Concavity in a coupling for the four-state quantum Potts model on an open chain of three sites

The bonds ⟨ij⟩ are 1–2, 2–3. Each site has one of four colours. A bond with equal colours has energy J, and each change of one site's colour has amplitude −h. Bound the lowest eigenvalue E(J) over the whole range given, and at its midpoint the ground-state mean O of dH/dJ, which is the number of bonds with equal colours.
  (a) h = 1; 2 ≤ J ≤ 4
  (b) h = 2 on site 2 and 3 elsewhere; −4 ≤ J ≤ −2
  (c) h = 1; −2 ≤ J ≤ 0
  (d) h = 1; −5 ≤ J ≤ −3

Bounds are rounded outwards (lower ones down, upper ones up). Percentages come from the rounded numbers as printed.

(a) No off-diagonal element is positive, so by Perron–Frobenius some ground state is nonnegative and has every symmetry. Up to the site permutation (1 3), and renaming the colours, the amplitudes (with their weights) are ψ₁ on AAA (4), ψ₂ on AAB (24), ψ₃ on ABA (12), ψ₄ on ABC (24). The weight w counts the configurations that share an amplitude. H is symmetric for the squared norm Σ wψ², and ⟨H⟩ = Σ wψ(Hψ)/Σ wψ². On the amplitudes, H acts as
  (Hψ)₁ = 2Jψ₁ − 6ψ₂ − 3ψ₃
  (Hψ)₂ = −ψ₁ + (−3 + J)ψ₂ − ψ₃ − 4ψ₄
  (Hψ)₃ = −ψ₁ − 2ψ₂ − 2ψ₃ − 4ψ₄
  (Hψ)₄ = −4ψ₂ − 2ψ₃ − 3ψ₄

For any positive ψ, the lowest level is a weighted average of the entry-by-entry ratios Hψ/ψ, as the overlap of ψ with that nonnegative ground state shows. So the least ratio is a lower bound (Barta). Barta's bound at the two ends:
  at J = 2, ψ = (37, 45, 58, 57) gives Hψ = (−296, −368, −471, −467) and E ≥ −467/57 ≥ −8.20
  at J = 4, ψ = (21, 30, 48, 47) gives Hψ = (−156, −227, −365, −357) and E ≥ −365/48 ≥ −7.61
A minimum of linear functions is concave, so in between E lies above the chord through these bounds: E ≥ −8.79 + 0.295J.

The trial state (5, 7, 10, 10) gives
  E ≤ [−1440 − 12768 − 9480 − 18720 + (200 + 1176)J]/(100 + 1176 + 1200 + 2400) = (−42408 + 1376J)/4876,
so −7.905 ≤ E(3) ≤ −7.85. The midpoint's ground state is a trial state at both ends, so E(midpoint ± s) ≤ E(midpoint) ± sO. Thus (−7.61 + 7.85) ≤ O ≤ (−7.85 + 8.2), or 0.240 ≤ O ≤ 0.350. Numerically (uncertified) E(3) ≈ −7.851 and O ≈ 0.287, so the range is 38% of |O|.

(b) Now
  (Hψ)₁ = 2Jψ₁ − 18ψ₂ − 6ψ₃
  (Hψ)₂ = −3ψ₁ + (−8 + J)ψ₂ − 3ψ₃ − 10ψ₄
  (Hψ)₃ = −2ψ₁ − 6ψ₂ − 4ψ₃ − 12ψ₄
  (Hψ)₄ = −10ψ₂ − 6ψ₃ − 8ψ₄

Barta's bound at the two ends:
  at J = −4, ψ = (55, 44, 36, 36) gives Hψ = (−1448, −1161, −950, −944) and E ≥ −475/18 ≥ −26.39
  at J = −2, ψ = (58, 52, 47, 47) gives Hψ = (−1450, −1305, −1180, −1178) and E ≥ −1180/47 ≥ −25.11
The chord gives E ≥ −23.83 + 0.64J.

The trial state (15, 13, 11, 11) gives
  E ≤ [−18000 − 91104 − 37488 − 74976 + (1800 + 4056)J]/(900 + 4056 + 1452 + 2904) = (−221568 + 5856J)/9312,
so −25.750 ≤ E(−3) ≤ −25.68. The ends then give (−25.11 + 25.68) ≤ O ≤ (−25.68 + 26.39), or 0.570 ≤ O ≤ 0.710. Numerically E(−3) ≈ −25.682 and O ≈ 0.626, so the range is 22% of |O|.

(c) Now
  (Hψ)₁ = 2Jψ₁ − 6ψ₂ − 3ψ₃
  (Hψ)₂ = −ψ₁ + (−3 + J)ψ₂ − ψ₃ − 4ψ₄
  (Hψ)₃ = −ψ₁ − 2ψ₂ − 2ψ₃ − 4ψ₄
  (Hψ)₄ = −4ψ₂ − 2ψ₃ − 3ψ₄

Barta's bound at the two ends:
  at J = −2, ψ = (54, 40, 32, 31) gives Hψ = (−552, −410, −322, −317) and E ≥ −41/4 = −10.25
  at J = 0, ψ = (1, 1, 1, 1) gives Hψ = (−9, −9, −9, −9) and E ≥ −9
The chord gives E ≥ −9 + 0.625J.

The trial state (9, 8, 7, 7) gives
  E ≤ [−2484 − 13056 − 5628 − 11256 + (648 + 1536)J]/(324 + 1536 + 588 + 1176) = (−32424 + 2184J)/3624,
so −9.625 ≤ E(−1) ≤ −9.54. The ends then give (−9 + 9.54) ≤ O ≤ (−9.54 + 10.25), or 0.540 ≤ O ≤ 0.710. Numerically E(−1) ≈ −9.550 and O ≈ 0.603, so the range is 28% of |O|.

(d) Now
  (Hψ)₁ = 2Jψ₁ − 6ψ₂ − 3ψ₃
  (Hψ)₂ = −ψ₁ + (−3 + J)ψ₂ − ψ₃ − 4ψ₄
  (Hψ)₃ = −ψ₁ − 2ψ₂ − 2ψ₃ − 4ψ₄
  (Hψ)₄ = −4ψ₂ − 2ψ₃ − 3ψ₄

Barta's bound at the two ends:
  at J = −5, ψ = (57, 23, 14, 12) gives Hψ = (−750, −303, −179, −156) and E ≥ −303/23 ≥ −13.18
  at J = −3, ψ = (60, 37, 26, 25) gives Hψ = (−660, −408, −286, −275) and E ≥ −408/37 ≥ −11.03
The chord gives E ≥ −7.805 + 1.075J.

The trial state (10, 5, 3, 3) gives
  E ≤ [−1560 − 4800 − 1368 − 2520 + (800 + 600)J]/(400 + 600 + 108 + 216) = (−10248 + 1400J)/1324,
so −12.105 ≤ E(−4) ≤ −11.96. The ends then give (−11.03 + 11.96) ≤ O ≤ (−11.96 + 13.18), or 0.930 ≤ O ≤ 1.220. Numerically E(−4) ≈ −11.974 and O ≈ 1.051, so the range is 28% of |O|.